Exactly solvable pieces for the SU(3) Heisenberg model on a partly diamond-decorated triakis triangular lattice, J = (1, 1, 1)

SU(3) spins, each with three colours, sit on the infinite triakis triangular lattice with each bond of one kind replaced by a bonded pair of sites, each joined to both its ends. Its 2D cell has nine sites (A, B1 to B6, C1, C2), and B1(−1,1) is B1 shifted by (−1,1) cells. Each cell's 21 bonds form three symmetry classes:
class 1, J₁ = 1: A–B1, A–B1(−1,1), A–B2, A–B2(−1,1), A–B3, A–B3(0,−1), A–B4, A–B4(0,−1), A–B5, A–B5(1,0), A–B6, A–B6(1,0) (making a connected net)
class 2, J₂ = 1: B1–B2, B3–B4, B5–B6 (making dimers)
class 3, J₃ = 1: A–C1, A–C1(1,0), A–C1(0,1), A–C2, A–C2(−1,0), A–C2(0,−1) (original bonds, making a connected net)
H = Σ J Pᵢⱼ counts each bond once, and Pᵢⱼ swaps two sites' colours. Bound the ground-state energy per site, e.

Decimal bounds are rounded outwards (lower ones down, upper ones up). Gaps and percentages come from the printed numbers.

Let pₖ be the mean of ⟨P⟩ over class k. The classes have 4/3, 1/3 and 2/3 bonds per site, so e = (4/3)p₁ + (1/3)p₂ + (2/3)p₃. An operator inequality on a small piece, averaged over its symmetry copies, constrains p₁, p₂ and p₃ in any state. Minimizing e under such constraints gives a lower bound. A piece's sites are numbered as listed. The sum C of all swaps within a set equals Σ (column − row) over the boxes of its Young diagram, which has at most three rows, and subsets' diagrams combine by the Littlewood–Richardson rule. Diagrams are given by row lengths, in the order of the C terms.

Single bonds allow −1 ≤ p₁, p₂, p₃ ≤ 1, so e ≥ −7/3, with the optimum p = (−1, −1, −1).

Stars.
(a) On the 18-arm star {A, B1, B2, B3, B4, B5, B6, C1, C2, B3(0,−1), B4(0,−1), B5(1,0), B6(1,0), C1(1,0), C1(0,1), C2(−1,0), C2(0,−1), B1(−1,1), B2(−1,1)}, the sum of the 18 swaps = C(1…19) − C(2…19) has minimum −2, at [9,9,1] [9,9] (C = 61, 63), [10,8,1] [10,8] (C = 63, 65), [11,7,1] [11,7] (C = 67, 69) and others, and next −1. Its twelve class-1 and six class-3 bonds give 12p₁ + 6p₃ ≥ −2, which the last optimum's −18 violates.
By p₂ ≥ −1 and (a), e = (1/3)p₂ + (1/9)(12p₁ + 6p₃) ≥ −1/3 − 2/9 = −5/9, now at p = (−1/6, −1, 0).

Simplices gain nothing, as p = (−1/6, −1, 0) still satisfies the one inequality kept for these pieces: 2p₁ + p₂ ≥ −3, from equal weights on the triangle {A, B1, B2}.

Complete multipartite pieces.
(b) On the square {A, A(1,0), C2, C1(1,0)} (opposite corners first), P₁₃+P₁₄+P₂₃+P₂₄ = C(1…4) − C(3,4) − C(1,2) has minimum −2, at [2,1,1] [2] [1,1] (C = −2, 1, −1) and [2,2] [2] [2] (C = 0, 1, 1), up to swapping like groups of sites, and next 0, for example at [2,1,1] [1,1] [1,1] (C = −2, −1, −1). Its four bonds of class 3 give 4p₃ ≥ −2, which the last optimum's 0 satisfies.
They gain nothing, as p = (−1/6, −1, 0) still satisfies all 5 inequalities kept for these pieces. The others aren't listed here.

Pieces with weighted inner bonds.
(c) On the braced square {B1, B2, A, A(1,−1)}, 3(P₂₃+P₂₄) + P₁₂+P₁₃+P₁₄ = C(1…4) + 2C(2…4) − 3C(3,4) has minimum −5, at [2,1,1] [1³] [1,1] (C = −2, −3, −1) and [2,1,1] [2,1] [2] (C = −2, 0, 1), and next −3, at [2,2] [2,1] [2] (C = 0, 0, 1). Its bonds 1–3, 1–4, 2–3, 2–4 (class 1) and 1–2 (class 2), counted with their weights, give 8p₁ + p₂ ≥ −5, which the last optimum's −7/3 satisfies.
They gain nothing, as p = (−1/6, −1, 0) still satisfies all 11 inequalities kept for these pieces. The others aren't listed here.

Trial states give upper bounds.
A group of n sites, antisymmetrized in n colours, has P = −1 inside. Between groups of n and m sites with s colours in common, ⟨P⟩ = s/(nm).
Colour {A, B5} with 1,2, {B1, B2} with 1,3, {B3, B4} with 1,3, {B6} with 3, {C1} with 3 and {C2} with 3, and repeat in every cell. Then p₁ = (−1 + 2 × 0 + 8 × 1/4 + 1/2)/12 = 1/8, p₂ = (2 × (−1) + 0)/3 = −2/3 and p₃ = 0, so e ≤ −1/18 < −0.0555.
Colour {A, C1(0,1), C2(0,−1)} with 1,2,3, {B1, B2} with 1,2, {B3, B4} with 1,2 and {B5, B6} with 1,2, and repeat in every cell. Then p₁ = 1/3, p₂ = −1 and p₃ = (2 × (−1) + 4 × 1/3)/6 = −1/9, so e ≤ 1/27 < 0.0371.
Random colours have e = 7/9, and the first state gains 5/6 on that.

Each row keeps the pieces above it, except in the last column. Gaps run from the exact fractions above to the −1/18 of the first state, relative to that gain.
pieces added | inequalities kept for these pieces (the strongest for each left side) | e ≥ | gap | e ≥ from these and single bonds
single bonds | 6 | −2.3334 | 273% | −2.3334
stars | 6 | −0.5556 | 60% | −0.5556
simplices | 1 | −0.5556 | 60% | −2.3334
complete multipartite pieces | 5 | −0.5556 | 60% | −1.3334
pieces with weighted inner bonds | 11 | −0.5556 | 60% | −1.6667
The last column also rests on:
  4p₁ ≥ −2, from equal weights on the square {A, A(1,0), B5(1,0), B6(1,0)} (opposite corners first)
  for complete multipartite pieces, e = (1/3)p₂ + (1/6)(4p₃) + (1/3)(4p₁) ≥ −1/3 − 1/3 − 2/3 = −4/3
  for pieces with weighted inner bonds, e = (1/6)p₂ + (2/3)p₃ + (1/6)(8p₁ + p₂) ≥ −1/6 − 2/3 − 5/6 = −5/3
Of the inequalities kept in all rows together, 18 aren't printed above, as no bound in the table needs them.

So −0.5556 ≤ e ≤ −0.0555. The first state leaves slack 1/3 in p₂ ≥ −1 and 7/2 in (a). Multiplied by 1/3 and 1/9, that is 22% and 78% of the gap of 1/2. With e ≤ −1/18, single bonds and the lettered inequalities force −0.667 ≤ p₁ ≤ 0.459; p₂ ≤ 0.500; p₃ ≥ −0.500.

Varying J₃ alone also uses:
  6p₃ ≥ −2, from equal weights on the six-arm star {A, C1, C2, C1(1,0), C1(0,1), C2(−1,0), C2(0,−1)}
  12p₁ ≥ −2, from equal weights on the twelve-arm star {A, B1, B2, B3, B4, B5, B6, B3(0,−1), B4(0,−1), B5(1,0), B6(1,0), B1(−1,1), B2(−1,1)}
The bound is then a broken line:
J₃ | optimal p | e ≥
0 to 1 | (−1/6, −1, 0) | −5/9
1 to 2 | (0, −1, −1/3) | −1/3 − (2/9)J₃